Zero-point energy of ²⁴Mg²⁸Si from local energies

The ³Σ⁻ state of ²⁴Mg²⁸Si, not rotating and with electron spin ignored, is modelled in cm⁻¹ on the whole line by

H = −3.773 d²/dx² + V, V = 6650y² + 1500y³ + 300y⁴, y = 1 − e⁻ˣ < 1.

Here x = 1.7(r − 2.553) for a bond length r in Å, and the reduced mass 12.914 u gives the kinetic coefficient K = 3.773. V was fitted to CCSD(T)/def2-TZVPP energies from 2.25 to 3.16 Å (rms error 2 cm⁻¹ about its unrounded minimum) and made to keep a single well outside that range; the rounded numbers define H.

Enclose the lowest eigenvalue E₀, and test the spectroscopic formulas for ²⁴Mg²⁸Si against it. All claims are about this model, not about experiment.

Bounds, including any figure marked "at least", are rounded outwards (lower ones down, upper ones up). Slacks and percentages come from the printed numbers.

Expanding, V = 6650(x² − 0.7744x³ + 0.2901x⁴ + …). Perturbation theory then gives levels Y₀₀ + ωₑ(v + ½) − ωₑxₑ(v + ½)², with ωₑ = 2√(3.773·6650) = 316.799306, ωₑxₑ = 2.601043 and Dunham's constant Y₀₀ = −0.084545.

A Morse curve D(y − η)² has levels (2v + 1)√(KD)(1 − η) − K(v + ½)². With D = 4796 and η = −0.0055, V minus that curve is about −0.1451 − 52.76y + 1854y² + 1500y³ + 300y⁴, which is at least −0.517 (lowest at y = 0.014). So

E₀ ≥ √(3.773·4796)·1.0055 − 3.773/4 − 0.517 ≥ 133.79.

For A = d/dx + W(y), H = K A†A + U with U = V − KW² + K(1 − y)dW/dy, so E₀ ≥ min U. A linear W repeats the Morse comparison. A term wy² in W would cancel the 1500y³ at w ≈ 4.74, and keeps U bounded below for |w| < √(300/3.773) = 8.92. Take

W = −0.38706 + 41.93y + 4.73y²,
U ≈ 157.6366 − 0.04206y − 5.283y² + 3.41y³ + 215.6y⁴.

U has minima 157.6041 at y = −0.115 and 157.6041 at y = 0.107, so E₀ ≥ 157.604. That removes 99.7% of the Morse bound's slack. It is still 0.062 under the best upper bound below, 157.6657579. In an uncertified grid solution the discarded K⟨A†A⟩ accounts for 7.3×10⁻⁵ cm⁻¹, and the rest is the mean of U above the bound.

From above, take φ = exp(−41.67x − 42e⁻ˣ). Integrating by parts, 84⟨yⁿ⁺¹⟩ = (0.66 − n)⟨yⁿ⟩ + n⟨yⁿ⁻¹⟩, so ⟨y⟩ = 0.007857, ⟨y²⟩ = 0.0118730, ⟨y³⟩ = −2.33×10⁻⁶ and ⟨y⁴⟩ = 0.0004241. The kinetic energy is 3.773·41.67/2, and

E₀ ≤ ⟨H⟩ ≈ 78.6105 + 78.9552 − 0.0035 + 0.1272, at most 157.690.

The local energy Hφ/φ ≈ 158.055 − 53.88y − 5.572y² + 1500y³ + 300y⁴ has variance σ² = 22.942. Also V ≥ 4830(y + 0.015)² − 4, which puts E₁ above 398.5. Temple's inequality, E₀ ≥ ⟨H⟩ − σ²/(E₁ − ⟨H⟩), then lowers ⟨H⟩ by 22.942/(398.5 − 157.690) ≈ 0.0953, to E₀ ≥ 157.594.

Now multiply φ by a polynomial F(y). Any positive ψ gives Barta's bound E₀ ≥ min Hψ/ψ, which is the factorization with W = −ψ′/ψ; a linear program chooses F for it. Temple's bound uses the F of lowest energy (Ritz's). Each slack is the distance below 157.6657579, relative to the anharmonic shift |E₀ − ωₑ/2| = 0.734.

degree ≤ | Barta | slack | Temple | slack | Ritz (upper) | time
0 | −19493.66 | 2680000% | 157.594 | 9.8% | 157.690 | 300 ms
2 | −12187.45 | 1680000% | 157.601 | 8.8% | 157.689 | 500 ms
4 | −7242.23 | 1010000% | 157.66542 | 0.046% | 157.665811 | 600 ms
6 | −3653.83 | 519000% | 157.6657551 | 0.00038% | 157.6657582 | 1.1 s
8 | −1208.19 | 186000% | 157.6657577 | 2.7×10⁻⁵% | 157.6657579 | 1.9 s

Barta's certificate for degree ≤ 6 is F = 1 + 3.832y + 6.0835y² + 5.0778y³ + 2.34474y⁴ + 0.56782y⁵ + 0.05652y⁶. Its local energy dips to −3649.957 at y = −3.712, −3649.249 at y = −2.291, −3597.449 at y = −1.484 and −3653.827 at y = −0.865, while φ has an rms width of 0.11 in y. Sturm's theorem shows that neither F nor (H + 3653.83)(Fφ)/φ has a root with y ≤ 1.

No Barta bound in the table passes Temple's for φ alone. For ²⁴Mg²⁸Si the best enclosure is 157.6657577 ≤ E₀ ≤ 157.6657579 cm⁻¹. Hence ωₑ/2 = 158.400 is too high by at least 0.73, ωₑ/2 − ωₑxₑ/4 = 157.7494 is too high by at least 0.083 and ωₑ/2 − ωₑxₑ/4 + Y₀₀ = 157.664847 is too low by at least 0.00091.

Gaps and ratios use the printed bounds unless stated. Intermediate decimals and uncertified values are each rounded from full precision. The final lower bound is the table's at degree 8, and the worked certificates are lower rungs.